Cutting planes from counting electrons and coupling spins: 6 electrons in 6 orbitals of allylamine with its C1–H5 and C1–H6 bonds stretched to 2.20 Å

Allylamine (C₃H₇N, SMILES C=CCN, with its heavy atoms numbered from the left), with its C1–H5 and C1–H6 bonds stretched from 1.08 to 2.20 Å. Bond lengths in Å: C1–C2 1.32. We keep 6 electrons in 6 localized RHF/6-31G* orbitals, and freeze the other 26. Filled in the mean field: 1 = σ(C1–H5), 2 = π(C1–C2), 3 = σ(H5–C1–H6). Empty: 4 = σ*(H5–C1–H6), 5 = σ*′(H5–C1–H6), 6 = π*(C1–C2).

H = Σ h_pq E_pq + ½ Σ (pq|rs)(E_pq E_rs − δ_qr E_ps), where E_pq = a_p†a_q + b_p†b_q, and a and b annihilate up and down electrons. Our bounds are for this finite model, defined by these rounded integrals, with h_pq = h_qp, (pq|rs) = (qp|rs) = (rs|pq) and all others zero. Repulsion integrals under 2 were replaced by their mean field. All energies are in millihartree.
h11 = −2281, h22 = −2037, h33 = −1727, h44 = −1703, h55 = −1961, h66 = −1757, h12 = 2, h13 = 4, h14 = 344, h23 = 1, h24 = 4, h26 = −276, h34 = 1, h35 = 308, h45 = −1, h56 = 1
(11|11) = 485, (11|22) = 349, (11|33) = 327, (11|44) = 367, (11|55) = 440, (11|66) = 372, (22|22) = 466, (22|33) = 246, (22|44) = 257, (22|55) = 386, (22|66) = 471, (33|33) = 331, (33|44) = 346, (33|55) = 330, (33|66) = 250, (44|44) = 387, (44|55) = 352, (44|66) = 268, (55|55) = 492, (55|66) = 401, (66|66) = 503
(12|12) = 28, (13|13) = 76, (14|14) = 103, (15|15) = 56, (16|16) = 40, (23|23) = 4, (24|24) = 7, (25|25) = 12, (26|26) = 137, (34|34) = 129, (35|35) = 85, (36|36) = 4, (45|45) = 78, (46|46) = 13, (56|56) = 14
(11|14) = −121, (11|26) = 110, (11|34) = 3, (11|35) = −79, (11|45) = 2, (22|12) = −2, (22|14) = −87, (22|24) = −2, (22|35) = −92, (33|13) = −2, (33|14) = 7, (33|26) = 46, (33|34) = −3, (33|35) = 11, (33|45) = −3, (44|13) = 2, (44|14) = −10, (44|26) = 61, (44|34) = 3, (44|35) = 17, (44|45) = 2, (55|13) = −2, (55|14) = −94, (55|26) = 91, (55|35) = −97, (66|12) = −2, (66|14) = −101, (66|24) = −2, (66|26) = −5, (66|35) = −97
(12|16) = 33, (12|24) = −13, (12|46) = −18, (13|14) = 2, (13|15) = −17, (13|34) = 76, (13|45) = 72, (14|24) = 2, (14|26) = −48, (14|34) = 2, (14|35) = 78, (15|34) = 34, (15|45) = −8, (16|24) = −15, (16|46) = −22, (23|25) = −6, (23|34) = 2, (23|36) = 3, (23|56) = −6, (24|46) = 9, (25|36) = −6, (25|56) = 12, (26|35) = −31, (34|35) = −2, (34|45) = 84, (35|45) = −2, (36|56) = −7

How far can a lower bound on the energy E of the lowest singlet be raised by linear inequalities that can be derived by hand, with no new matrix conditions? The variational 2-RDM (two-electron reduced density matrix) lower bound, or bootstrap, is a semidefinite program. Its unknowns are the one- and two-body moments (expectation values), and it minimizes ⟨H⟩ under conditions that the true state meets. The moments that it finds, the minimizer, need not be those of any state. They can be taken real, and averaged over spin rotations. We start with the sum rules ⟨N⟩ = 6, ⟨E_pq N⟩ = 6⟨E_pq⟩ and ⟨S²⟩ = 0, and with ⟨O†O⟩ ≥ 0 for every O that removes two electrons (the P condition), adds two (Q) or moves one (G). At each step we try several further conditions, and keep the cheapest that gains at least two thirds as much as the best.

For orbital 1, say, α1 = a1†a1, β1 = b1†b1, α1′ = 1 − α1, n1 = E11, m1 = 2 − n1, S1 is its spin, and z1, s1 and d1 project on zero, single and double occupation. A configuration lists the number of electrons in each orbital. The upper bound comes from a trial state, here the lowest singlet eigenvector, at −7485.603. Its main configurations, with their weights rounded down, are 222000 73.9%, 220200 12.5%, 121110 6.4%, 202002 2.6%, 022200 0.77%, 112101 0.72%. Numbers are computed in floating point unless they are called proved. Proved bounds are rounded outwards. Unproved energies and gains can be off by 1 in their last digit, as we round them so that they add up. Working uses the printed numbers, an expectation value given without working uses the unrounded moments, and a 0 may be a small number rounded.

Step 1. P, Q and G give −7499.659, which leaves a gap of 14.056. We show a few of the moments, rounded, in units of 10⁻³. We mostly pick ones that differ a lot from the trial state's, or that a test below depends on.
moment | meaning | trial state | minimizer
d5 | σ*′(H5–C1–H6) doubly occupied | 16 | 34
d6 | π*(C1–C2) doubly occupied | 35 | 46
m1m2 | holes in σ(C1–H5) times holes in π(C1–C2) | 18 | 80
m1n6 | holes in σ(C1–H5) times electrons in π*(C1–C2) | 22 | 83
S3·S5 | spin correlation of σ(H5–C1–H6) and σ*′(H5–C1–H6) | −24 | −28
S4·S6 | spin correlation of σ*(H5–C1–H6) and π*(C1–C2) | −6 | −12
E61E42 | electrons from σ(C1–H5) to π*(C1–C2) and from π(C1–C2) to σ*(H5–C1–H6) | 64 | 129
Against the trial state, the minimizer changes the terms of H that move no electrons by +9.51. Among the others, it saves most on moving two electrons from σ(C1–H5) and π(C1–C2) to σ*(H5–C1–H6) and π*(C1–C2) (−6.97), then a pair from σ(C1–H5) to σ*′(H5–C1–H6) (−4.85), then a pair from σ(C1–H5) to π*(C1–C2) (−3.89).
With K = n4 + n5 + n6 electrons excited, ⟨K(K − 1)⟩/⟨K⟩ would be 1 for double excitations alone. It is 1.22 in the trial state and 1.48 in the minimizer, whose excitations come in larger bunches.

To find the numbered tests, we scan thousands of simple inequalities at the minimizer, and pick a few that it breaks, favouring short ones with a large estimated gain. For contrast, we sometimes add one that it meets.

(1) The spin of σ*′(H5–C1–H6) can't pair fully with σ(H5–C1–H6) and σ*(H5–C1–H6) at once. They have spin j ≤ 1, and its product with a spin ½ is at least −(j + 1)/2. So S5·(S3 + S4) ≥ −s5.
⟨s5 + S3·S5 + S4·S5⟩ = 49 + (−28) + (−41) = −20, which is impossible. The trial state gives 4.8. Mixing in 20/24.8 ≈ 81% of the trial state would repair it, so alone it can close at most that much of the gap.

(2) X = α4 + α6 − β6 takes integer values, so X(X − 1) ≥ 0.
⟨½X(X − 1)⟩ = ⟨β6 + α4α6 − α4β6 − α6β6⟩ = 48 + 10 − 18 − 46 = −6, which is impossible. The trial state gives 1.9. So alone it can close at most 6/7.9 ≈ 76% of the gap.

(3) An orbital that is empty or doubly occupied acts as a spin ½ (Anderson's pseudospin), which adding a pair flips. W = ¼[(n1 − 1)(n2 − 1) + (E12² + E21²)] is a product of the pseudospins of σ(C1–H5) and π(C1–C2). It is ¼ or −¾ if neither is singly occupied, and otherwise 0. So W ≤ ¼(1 − s1).
⟨¼(1 − s1) − W⟩ = ⟨¼ m2 + ½ z1 − ¼ m1m2 − ½ E21²⟩ = ¼(101) + ½(37) − ¼(80) − ½(30) = 8.75, so it holds. The trial state gives 19.5.

(4) W = S4·S6 − S1·S6 vanishes unless π*(C1–C2) has an unpaired electron. If only orbital 4 has one too, W ≥ −¾, and if only 1 has, W ≥ −¼. If both have, W is 0 in the quartet and ±½√3 in the doublets. So, rounding down, W ≥ −⅞ s6.
⟨⅞ s6 + S4·S6 − S1·S6⟩ = ⅞(4) + (−12) − 8 = −16.5, which is impossible. The trial state gives 4. So alone it can close at most 16.5/20.5 ≈ 80% of the gap.

A condition's cost is its number of Lagrange multipliers: one for an equation or inequality, and r(r + 1)/2 for each spin block with r rows, which makes 2034 for P, Q and G. Its gain is the rise in the bound when we add it and solve again.
condition | cost | gain
(1) alone | 1 | 0.598
(2) alone | 1 | 0.660
(4) alone | 1 | 0.877
(1), (2) and (4) | 3 | 1.203
(2) for every choice of orbitals | 30 | 0.689
(3) for every choice of orbitals | 30 | 0.000
(1) for every choice of orbitals | 60 | 1.097
(4) for every choice of orbitals | 120 | 1.267
We keep (4) alone, and the gap falls to 13.179.

Step 2. The unit is now 10⁻⁴.
moment | meaning | trial state | minimizer
d5 | σ*′(H5–C1–H6) doubly occupied | 165 | 330
m1m2 | holes in σ(C1–H5) times holes in π(C1–C2) | 185 | 667
m2n5 | holes in π(C1–C2) times electrons in σ*′(H5–C1–H6) | 126 | 559
m2n6 | holes in π(C1–C2) times electrons in π*(C1–C2) | 1484 | 1888
E41E62 | electrons from σ(C1–H5) to σ*(H5–C1–H6) and from π(C1–C2) to π*(C1–C2) | 947 | 1333
⟨K(K − 1)⟩/⟨K⟩ is 1.54, against 1.22 in the trial state.

(5) The spin of σ(C1–H5) can couple to σ*′(H5–C1–H6) only while that holds one electron, and S1·S5 is −¾ in a singlet and ¼ in a triplet. So S1·S5 ≤ ¼ s5.
⟨¼ s5 − S1·S5⟩ = ¼(542) − 203 = −67.5, which is impossible. The trial state gives 26.1. So alone it can close at most 67.5/93.6 ≈ 72% of the gap.

(6) X = α2′ + β4 − α6 takes integer values, so X(X − 1) ≥ 0.
⟨½X(X − 1)⟩ = ⟨α6 + α2′β4 − α2′α6 − β4α6⟩ = 477 + 122 − 474 − 170 = −45, which is impossible. The trial state gives 15.8. So alone it can close at most 45/60.8 ≈ 74% of the gap.

(7) W = 3 S4·S5 − 5 S1·S5 vanishes unless σ*′(H5–C1–H6) has an unpaired electron. If only orbital 4 has one too, W ≥ −9/4, and if only 1 has, W ≥ −5/4. If both have, W is −½ in the quartet and −3 or 4 in the doublets. So W ≥ −3 s5.
⟨3 s5 + 3 S4·S5 − 5 S1·S5⟩ = 3(542) + 3(−420) − 5(203) = −649, which is impossible. The trial state gives 110. So alone it can close at most 649/759 ≈ 86% of the gap.

condition | cost | gain
(5) alone | 1 | 0.556
(6) alone | 1 | 0.106
(7) alone | 1 | 0.618
(5) for every choice of orbitals | 30 | 0.620
(2) for every choice of orbitals | 30 | 0.015
(6) for every choice of orbitals | 60 | 0.108
(1) for every choice of orbitals | 60 | 0.370
(7) for every choice of orbitals | 120 | 0.678
The last addition has cut the gain of (2) for every choice of orbitals from 0.689 to 0.015. We keep (7) alone, and the gap falls to 12.561.

Step 3. The unit is now 10⁻³.
moment | meaning | trial state | minimizer
z1 | σ(C1–H5) empty | 20 | 33
m1m2 | holes in σ(C1–H5) times holes in π(C1–C2) | 18 | 62
m2n5 | holes in π(C1–C2) times electrons in σ*′(H5–C1–H6) | 13 | 53
m2n6 | holes in π(C1–C2) times electrons in π*(C1–C2) | 148 | 189
E43² | a pair from σ(H5–C1–H6) to σ*(H5–C1–H6) | −640 | −679
⟨K(K − 1)⟩/⟨K⟩ is 1.53, against 1.22 in the trial state.

(8) X = α2′ + β2′ + α4 − α6 − β6 takes integer values, so X(X − 1) ≥ 0.
⟨½X(X − 1)⟩ = ⟨α6 + β6 + α2′β2′ + α2′α4 + β2′α4 − α2′α6 − β2′α6 − α2′β6 − β2′β6 − α4α6 − α4β6 + α6β6⟩ = 48 + 48 + 46 + 13 + 15 − 47 − 47 − 47 − 47 − 16 − 17 + 47 = −4, which is impossible. The trial state gives 2.4. So alone it can close at most 4/6.4 ≈ 62% of the gap.

(9) The spin of σ*′(H5–C1–H6) can couple to σ(C1–H5) only while that holds one electron. So S1·S5 ≤ ¼ s1.
⟨¼ s1 − S1·S5⟩ = ¼(59) − 19 = −4.25, which is impossible. The trial state gives 4.2. So alone it can close at most 4.25/8.45 ≈ 50% of the gap.

condition | cost | gain
(8) alone | 1 | 0.038
(9) alone | 1 | 0.128
(5) alone | 1 | 0.099
(8) and (9) | 2 | 0.240
(9) for every choice of orbitals | 30 | 0.142
(5) for every choice of orbitals | 30 | 0.142
(8) for every choice of orbitals | 60 | 0.038
We keep (8) and (9), and the gap falls to 12.321.

In one more step we solve with 4 conditions, but the one that we would keep narrows the gap by under 1%. We stop without it.

Erdahl's T1 condition is ⟨O†O + OO†⟩ ≥ 0 for any sum O of products of three annihilators. The three-body terms cancel. T2 is like T1, but for products of a creator followed by two annihilators. T2′ extends T2 by letting each of its two squares add its own single annihilators, on any of the same orbitals, to O.
These three additions cost 4, and close 12% of the gap. Leaving out each addition in turn would lose 0.807, 0.313 and 0.240. For comparison, P, Q and G would leave 4.313 with all of T1 at a cost of 2695, or 0.542 with all of T2′ at a cost of 30201. On top of all of T2′, our inequalities would add next to nothing.

For the conditions that we kept, the Lagrange multipliers write H as a constant plus terms with nonnegative expectation values (a sum-of-squares certificate, too long to print). Rounding them and the trial state, checking in exact arithmetic and rounding the result outwards proves −7497.925 ≤ E ≤ −7485.603.
Evaluating the certificate in the trial state shows where the remaining gap is, rounded so as to add up: 1.987 in P, 2.021 in Q, 7.461 in G, 0.347 in (4), 0.134 in (7) and 0.371 in (8) and (9).